Stability against breakup of charges (+3, +2, −2, −3) of masses (∞, 1.5, 1, 1)

Four point charges move in continuous three-dimensional space, with H = Σ pᵢ²/2mᵢ + Σᵢ<ⱼ qᵢqⱼ/rᵢⱼ and ħ = 1. Particles 1 to 4 have charges +3, +2, −2, −3 and masses ∞, 1.5, 1, 1. E is the bottom of the spectrum. Labels such as 13 name groups of particles. Is there a bound state, and by how much?

All bounds are rounded outwards (lower ones down, upper ones up), with T and the required −V rounded up. Percentages come from the printed numbers and, except the first trial function's, are rounded down.

By the HVZ theorem the continuum starts at the lowest breakup into two fragments. A trial energy proves binding only against lower bounds on those. A fragment with no attraction counts as 0, and a pair with attraction −g/r and ν = 1/mᵢ + 1/mⱼ has −g²/(2ν). Triples are bounded below by a verified local energy (Barta) or by their pairs. Upper bounds come from Gaussians or from their own breakups. Rounded outwards:
13: g = 6, ν = 1, energy −18
14: g = 9, ν = 1, energy −40.5
23: g = 4, ν = 5/3, energy −4.8
24: g = 6, ν = 5/3, energy −10.8
123: [−18.0220, −18.0000], not shown to be below its pair 13
124: [−40.5626, −40.5000], not shown to be below its pair 14
134: [−40.5495, −40.5000], not shown to be below its pair 14
234: [−10.8165, −10.8000], not shown to be below its pair 24

The breakups are:
fragments | their charges | energy
14 + 23 | 0, 0 | −45.3
134 + 2 | −2, +2 | [−40.5495, −40.5000]
124 + 3 | +2, −2 | [−40.5626, −40.5000]
13 + 24 | +1, −1 | −28.8
123 + 4 | +3, −3 | [−18.0220, −18.0000]
234 + 1 | −3, +3 | [−10.8165, −10.8000]
12 + 34 | +5, −5 | 0
The lowest is 14 + 23.

A first trial function is exp(−Σ aᵢⱼrᵢⱼ²), with a₁₃ = 0.069, a₁₄ = 23, a₂₃ = 1.6, a₂₄ = 0.025 and the rest zero. Its kinetic energy is (3/2)Σaν ≈ (3/2)(0.069 × 1 + 23 × 1 + 1.6 × 5/3 + 0.025 × 5/3) ≈ 38.7. Each ⟨1/r⟩ is √(8/(πΩ)), where Ω is the pair's resistance in a network of conductances aᵢⱼ: Ω₁₂ = 10.97, Ω₁₃ = 10.69, Ω₁₄ = 0.04344, Ω₂₃ = 0.6179, Ω₂₄ = 10.99, Ω₃₄ = 10.71. The potential energy is 6 × 0.4818 − 6 × 0.4881 − 9 × 7.656 − 4 × 2.030 − 6 × 0.4814 + 6 × 0.4876 ≈ −77.0. The total, about −38.3, is 15% short of −45.3000.

Sums of such Gaussians, with every aᵢⱼ locally optimized as a random search adds terms, under a growing cap on their widths, give in ball arithmetic the upper bounds U. Margins are relative, and rounded down.
Gaussians | U | margin below −45.3000 | seconds
1 | −38.44 | −15.2% | 0.08
3 | −44.32 | −2.17% | 0.3
8 | −45.19 | −0.243% | 0.7
20 | −45.2949 | −0.0113% | 1.5
60 | −45.2995 | −0.00111% | 3.5
200 | −45.3093 | 0.0205% | 12

U first passes −45.3000 with 200 Gaussians. The system is bound, by at least 0.00930. A separate splitting of H into triples gives E ≥ −47.64, so the binding energy is at most 2.34.

In the last trial state (⟨1/r⟩ is rounded so as to raise the energy, and ⟨r⟩ is uncertified):
pairs | qᵢqⱼ | ⟨1/r⟩ | ⟨r⟩ | ⟨r⟩ of the pair alone
12 | +6 | 0.80740 | 2.52 | –
13 | −6 | 0.91615 | 2.52 | 0.250
14 | −9 | 8.9368 | 0.168 | 0.167
23 | −4 | 2.3982 | 0.623 | 0.625
24 | −6 | 0.82421 | 2.53 | 0.417
34 | +6 | 0.83400 | 2.54 | –
Its potential energy is thus V ≤ −90.617, and its kinetic energy is found to be T ≤ 3.0561/m₂ + 3.2103/m₃ + 40.062/m₄. For other masses the same state, best dilated, gives E ≤ −V²/(4T). That proves binding if it's below each breakup whose fragments don't have opposite charges, since a 1/r tail binds any that do. For example:
change | T | E ≤ | those breakups ≥ | verdict
m₂ × 0.5 | 47.348 | −43.35 | −43.93 (14 + 23) | undecided
m₂ × 0.9 | 45.537 | −45.08 | −45.10 (14 + 23) | undecided
m₂ × 1.1 | 45.125 | −45.49 | −45.49 (14 + 23) | undecided
m₂ × 2 | 44.291 | −46.34 | −46.50 (14 + 23) | undecided
m₃ × 0.5 | 48.520 | −42.30 | −43.50 (14 + 23) | undecided
m₃ × 0.9 | 45.667 | −44.95 | −45.00 (14 + 23) | undecided
m₃ × 1.1 | 45.018 | −45.60 | −45.58 (14 + 23) | bound
m₃ × 2 | 43.705 | −46.97 | −47.36 (14 + 23) | undecided
m₄ × 0.5 | 85.372 | −24.04 | −25.05 (14 + 23) | undecided
m₄ × 0.9 | 49.762 | −41.25 | −41.25 (14 + 23) | undecided
m₄ × 1.1 | 41.668 | −49.26 | −49.35 (14 + 23) | undecided
m₄ × 2 | 25.279 | −81.20 | −85.80 (14 + 23) | undecided
At the original masses it's enough that −V ≥ 90.610 > √(4 × 45.310 × 45.3000). The repulsions add up to at most 9.849 and can only raise thresholds, so they could all be 0.071% stronger.